A one-dimensional complex A₂BC with contact forces

The real line holds two bosons A of mass 5 and charge −1, one particle B of mass 9 and charge −1 and one particle C of mass 5 and charge 2. H = Σpᵢ²/2mᵢ + Σgᵢⱼδ(xᵢ − xⱼ) over six pairs (ħ = 1), with the charges' products g(AA) = 1, g(AB) = 1, g(AC) = −2 and g(BC) = −2. Is A₂BC stable, and where is the bottom E of its spectrum?

Decimal bounds are rounded outwards (lower ones down, upper ones up). Percentages come from the printed bounds.

A pair of reduced mass μ has the cusp exp(−κ|x|), with κ = −μg: κ(AA) = −1 × 5/2 = −5/2, κ(AB) = −1 × 45/14 = −45/14, κ(AC) = 2 × 5/2 = 5 and κ(BC) = 2 × 45/14 = 45/7. So AC is bound at −½ × 5 × 2 = −5 and BC is bound at −½ × 45/7 × 2 = −45/7.

Hall–Post: the internal kinetic energy is the sum of the pairs' relative ones with weights (mᵢ + mⱼ)/24, and each weight divides that pair's energy. Dropping the AA and AB repulsion leaves E ≥ −2 × 5/(5/12) − (45/7)/(7/12) = −1716/49 ≥ −35.0205.

Barta: E is at least the least Hψ/ψ of any positive ψ. The product ψ of the six cusps cancels every δ, and decays in each gap at the rate a = Σκ of the pairs spanning it. With vᵢ = −∂ᵢ ln ψ/mᵢ, the six orderings up to reflection have
ordering | a | v | Hψ/ψ = −Σ½mv²
AABC | −5/7, 25/7, 115/7 | 1/7, −6/7, −10/7, 23/7 | −5/98 − 90/49 − 450/49 − 2645/98 = −1865/49
AACB | −5/7, 25/7, 0 | 1/7, −6/7, 5/7, 0 | −5/98 − 90/49 − 125/98 = −155/49
ABAC | −5/7, 40/7, 115/7 | 1/7, −5/7, −15/7, 23/7 | −5/98 − 225/98 − 1125/98 − 2645/98 = −2000/49
ABCA | −5/7, 40/7, −5/7 | 1/7, −5/7, 9/7, −1/7 | −5/98 − 225/98 − 405/98 − 5/98 = −320/49
ACAB | −5/7, 40/7, 0 | 1/7, −9/7, 8/7, 0 | −5/98 − 405/98 − 160/49 = −365/49
BAAC | 0, 40/7, 115/7 | 0, −8/7, −15/7, 23/7 | −160/49 − 1125/98 − 2645/98 = −2045/49
The least value, in BAAC, proves E ≥ −2045/49 ≥ −41.7347. The rate between A and ABC is −5/7, so ψ is not normalizable and is no trial state.

The v need not be a gradient. Squaring ∂ᵢ + mᵢvᵢ proves E ≥ −max Σ½mv² whenever the separation speeds of two neighbours, before and after their exchange, add up to at least −2g: −2 for AA, −2 for AB, 4 for AC and 4 for BC. The optimum rounds to this, with v reversed and negated in mirror images.
ordering | v | Σ½mv²
AABC | 0, −0.36, −0.9, 1.99 | 13.86925
AACB | −0.61, −1.61, 0.08, 1.19 | 13.79895
ABAC | 0, −0.11, −1.57, 1.75 | 13.87295
ABCA | −0.3, −1.15, 0.85, 1.53 | 13.83475
ACAB | −1.51, −0.76, 1.55, 0.4 | 13.8705
BAAC | 0, −0.42, −1.42, 1.83 | 13.85425
In ABCA, for instance, AB has −0.85 − 1.15 = −2 with BACA, BC has 2 + 2 = 4 with ACBA and CA has 0.68 + 3.32 = 4 with ABAC. Hence E ≥ −13.87295.

For an upper bound, let the rate in a gap depend freely on the two groups that it separates: a = 3 for A–ABC, 5 for B–A₂C, 12.8 for C–A₂B, 7.2 for A₂–BC and 8.8 for AB–AC.
ordering | probability, rounded to sum to 1 | v | Σ½mv² | contacts Σga
AABC | 0.0956 | −0.6, −0.84, −28/45, 2.56 | 20.79 | 3 + 7.2 − 25.6 = −15.4
AACB | 0.2449 | −0.6, −0.84, 0.44, 5/9 | 4.537 | 3 − 14.4 − 10 = −21.4
ABAC | 0.0783 | −0.6, −29/45, −0.8, 2.56 | 20.75 | 3 + 8.8 − 25.6 = −13.8
ABCA | 0.3339 | −0.6, −29/45, 1.16, 0.6 | 7.033 | 3 − 17.6 − 6 = −20.6
ACAB | 0.2003 | −0.6, −1.16, 0.76, 5/9 | 7.097 | −6 − 17.6 + 5 = −18.6
BAAC | 0.0470 | −5/9, −0.76, −0.8, 2.56 | 20.82 | 5 + 8.8 − 25.6 = −11.8
The unrounded entries give E ≤ −9.4809, and sums of 3, 8 and 24 such functions, with identical particles told apart and then symmetrized, give −9.8236, −10.3195 and −10.5036 (1.3 s).

Against E ≤ −10.5036, relative gaps are 233% for Hall–Post, 297% for Barta and 32% for the unrounded v, whose bound is −13.8505 (20 ms). Dropping the AA repulsion lowers that to −15.251. Dropping the AB repulsion lowers that to −16.920.

The same bound on the fragments gives thresholds of at least −10.6898 for A + ABC, at least −9.0093 for B + A₂C, −45/7 for A₂ + BC, −5 for AB + AC and 0 for C + A₂B. The upper bound is not below the value for A + ABC, so stability is left open.